Delsarte–Yudin and Cohn–Woo three-point bounds for 49 particles on the sphere S⁷ with the Yukawa repulsion exp(−3r)/r

N = 49 classical particles lie on the unit sphere in ℝ⁸, and r is the chord between two. The energy E sums exp(−3r)/r over all 1176 pairs, and E₀ is its minimum.

Bounds are rounded outwards (lower ones down, upper ones up). The percentages that pairs and triples leave or close come from the printed bounds, and shares of the slack are rounded so that they add up.

Write exp(−3r)/r as f(t), with t = x·y = 1 − r²/2. The zonal polynomials of S⁷ are P₁ = t, P₂ = (8t² − 1)/7, P₃ = (10t³ − 3t)/7, P₄ = (40t⁴ − 20t² + 1)/21, P₅ = (56t⁵ − 40t³ + 5t)/21, … By the addition theorem, each structure factor S_k = 1 + (2/49) Σ_pairs P_k(t) is a sum of squares. For h = Σ c_k P_k,
E = 1200.5 c₀ − 24.5 h(1) + Σ_pairs (f − h) + 24.5 Σ_(k≥1) c_k S_k,
so E₀ ≥ 1200.5 c₀ − 24.5 h(1) if h ≤ f and c₁, c₂, … ≥ 0.

Where should h touch f? The uniform moments are ⟨t^j⟩ = 0, 1/8, 0, 3/80, 0, … If S₁ to S_m vanished, a particle's 48 partners would have Σ t^j = 49⟨t^j⟩ − 1 = −1, 41/8, −1, 67/80, −1, … up to j = m. Rule m, the Gauss or Radau quadrature for these sums, puts w partners at each root t of a polynomial. As f's derivatives are nonnegative, its Hermite interpolant there is an h ≤ f. Each has c_k ≥ 0, and proves E₀ ≥ 24.5 Σ w f. The last column is the rule's own 1 + Σ w P_(m+1)(t), which no real configuration can make negative. All entries are calculated from the unrounded t and w.
m | polynomial | t (w) | f(t) | lower bound | S_(m+1)
1 | 48t + 1 | −0.021 (48) | 0.009624 | 11.31 | −5.8
2 | (t + 1)(376t − 33) | −1 (4.79), 0.088 (43.21) | 0.001239, 0.01287 | 13.76 | −5.4
3 | 320t² + 56t − 33 | −0.420 (19.19), 0.245 (28.81) | 0.003779, 0.02042 | 16.185 | −0.26
4 | (t + 1)(330t² + 46t − 33) | −1 (0.24), −0.394 (19.91), 0.254 (27.85) | 0.001239, 0.004003, 0.02098 | 16.275 | 1.6
At m = 5, 50t³ + 280t² + 41t − 28 has a root outside (−1, 1). Rule 4 has S₆ = 2.2, S₇ = 0.18, S₈ = 0.80, S₉ = 1.0, S₁₀ = 1.4, and nothing negative up to k = 18, so by duality those degrees add nothing.

For an explicit h of degree 4, round the nodes to −1, −0.4, −0.4, 0.25, 0.25 (doubled where h is tangent). Calculated unrounded and shown to 6 decimals, f's divided differences are
order 0: 0.001239, 0.003947, 0.003947, 0.020714, 0.020714
order 1: 0.004513, 0.008486, 0.025795, 0.064547
order 2: 0.006622, 0.026628, 0.059619
order 3: 0.016005, 0.050755
order 4: 0.0278
h = 0.001239 + 0.004513(t + 1) + 0.006622(t + 1)(t + 0.4) + 0.016005(t + 1)(t + 0.4)² + 0.0278(t + 1)(t + 0.4)²(t − 0.25)
= 0.00985 + 0.026925t + 0.049609t² + 0.059095t³ + 0.0278t⁴
= 0.017094 + 0.044653 P₁ + 0.05557 P₂ + 0.041366 P₃ + 0.014595 P₄.
Here f − h = (t + 1)(t + 0.4)²(t − 0.25)² f⁽⁵⁾(ξ)/120 ≥ 0, h(1) = 0.173278 and E₀ ≥ 16.27.

Could real particles follow rule 4? Call its shells A, B, C. The polynomials ℓ_a = Σ ℓ_ak P_k that are 1 on shell a and 0 on the others are 0.0329 + 0.1833 P₁ + 1.1504 P₂, 0.3287 − 1.899 P₁ − 2.2277 P₂, 0.6384 + 1.7157 P₁ + 1.0773 P₂. Sums of their products would be uniform averages, so a pair in shell c, at t, would carry 49 Σ ℓ_ak ℓ_bk P_k(t)/n_k − ℓ_a(1)δ_bc − ℓ_b(1)δ_ac triangles with the other sides a and b, where n_k = 1, 8, 35 counts harmonics. The table uses the unrounded t and ℓ, and takes each triangle on one of its sides.
ab on c | Gram determinant | count
AA on A | −4 | −1.033
AB on A | −1.942 | 2.871
AC on A | −0.556 | −2.594
BB on A | −0.619 | −9.844
BC on A | −0.019 | 26.879
CC on A | −0.258 | 3.565
BB on B | 0.414 | 4.436
BC on B | 0.704 | 14.59
CC on B | 0.665 | 12.931
CC on C | 0.839 | 17.577
The count is negative for AA on A, AC on A and BB on A. The count is positive, although a negative determinant forbids the triangle, for AB on A, BC on A and CC on A.

For three distinct particles x, y, z let u = x·y, v = x·z, p = y·z − uv and q = (1 − u²)(1 − v²). The zonal polynomials of the azimuths about x become Q₀ = 1, Q₁ = p, Q₂ = (7p² − q)/6, Q₃ = (3p³ − pq)/2, Q₄ = (33p⁴ − 18p²q + q²)/16, Q₅ = (143p⁵ − 110p³q + 15pq²)/48, … Averaged over triples, M_k[i, j] = 47⟨u^i v^j Q_k⟩ + ⟨u^(i+j) (1 − u²)^k⟩ is positive semidefinite, by the same addition theorem, and the Gram determinant requires q ≥ p². A semidefinite program adds this up to total degree D, and interval arithmetic verifies its bound.
D | moments | nearest shells t (w) with w > 0.06, uncertified | lower bound | seconds
8 | 40 | −1 (0.2), −0.8 (0.2), −0.39 (19.8), 0.25 (27.8) | 16.291 | 0.5
10 | 66 | −0.8 (0.6), −0.4 (17.8), −0.21 (2.3), 0.26 (27.3) | 16.308 | 1.5
12 | 101 | −0.88 (0.1), −0.51 (7.2), −0.31 (13.3), 0.09 (1.4), 0.26 (25.9) | 16.321 | 2.6
14 | 146 | …, −0.56 (3.9), −0.37 (14.6), −0.17 (2.2), 0.19 (6.7), 0.28 (20.5) | 16.327 | 13
16 | 203 | …, −0.41 (6.5), −0.29 (9.5), 0.1 (1.3), 0.25 (23.3), 0.33 (2.8) | 16.328 | 40

The best of 1000 numerical descents has, numerically, 22 kinds of site, with t from −0.705 to 0.411. Its verified energy gives 16.328 ≤ E₀ ≤ 16.470. Random positions average 24.410, so the correlation energy (the amount that the upper bound saves) is 7.940. Pairs alone leave 2.5% of the correlation energy. Triples close 8.2% of that at D = 8, 16.9% at D = 10, 23.6% at D = 12, 26.7% at D = 14 and 27.2% at D = 16, leaving 1.8%.

At D = 10 the gain over pairs (uncertified) falls to 79% without M₀, 19% without M₁, 44% without M₂ and 35% without M₃. It stays above 95% without any one of q ≥ p², M₄ and M₅. At D = 16, S₁ to S₆ are 0, 0.00032, 0, 0.018, 1.7, 1.8 in the relaxed optimum (where 0 means under 10⁻⁴) and 4.3×10⁻⁶, 0.0011, 0.031, 0.095, 1.8, 1.5 in the trial. On the trial, the certificate's slack comes from penalized triangles (30%), M₃ (25%), M₂ (15%), M₀ (12%), M₁ (9%), M₄ (9%) and smaller terms (under 1%). No pair's slack can exceed the gap, so interval bounds on it show that a ground state has every r ≥ 0.33.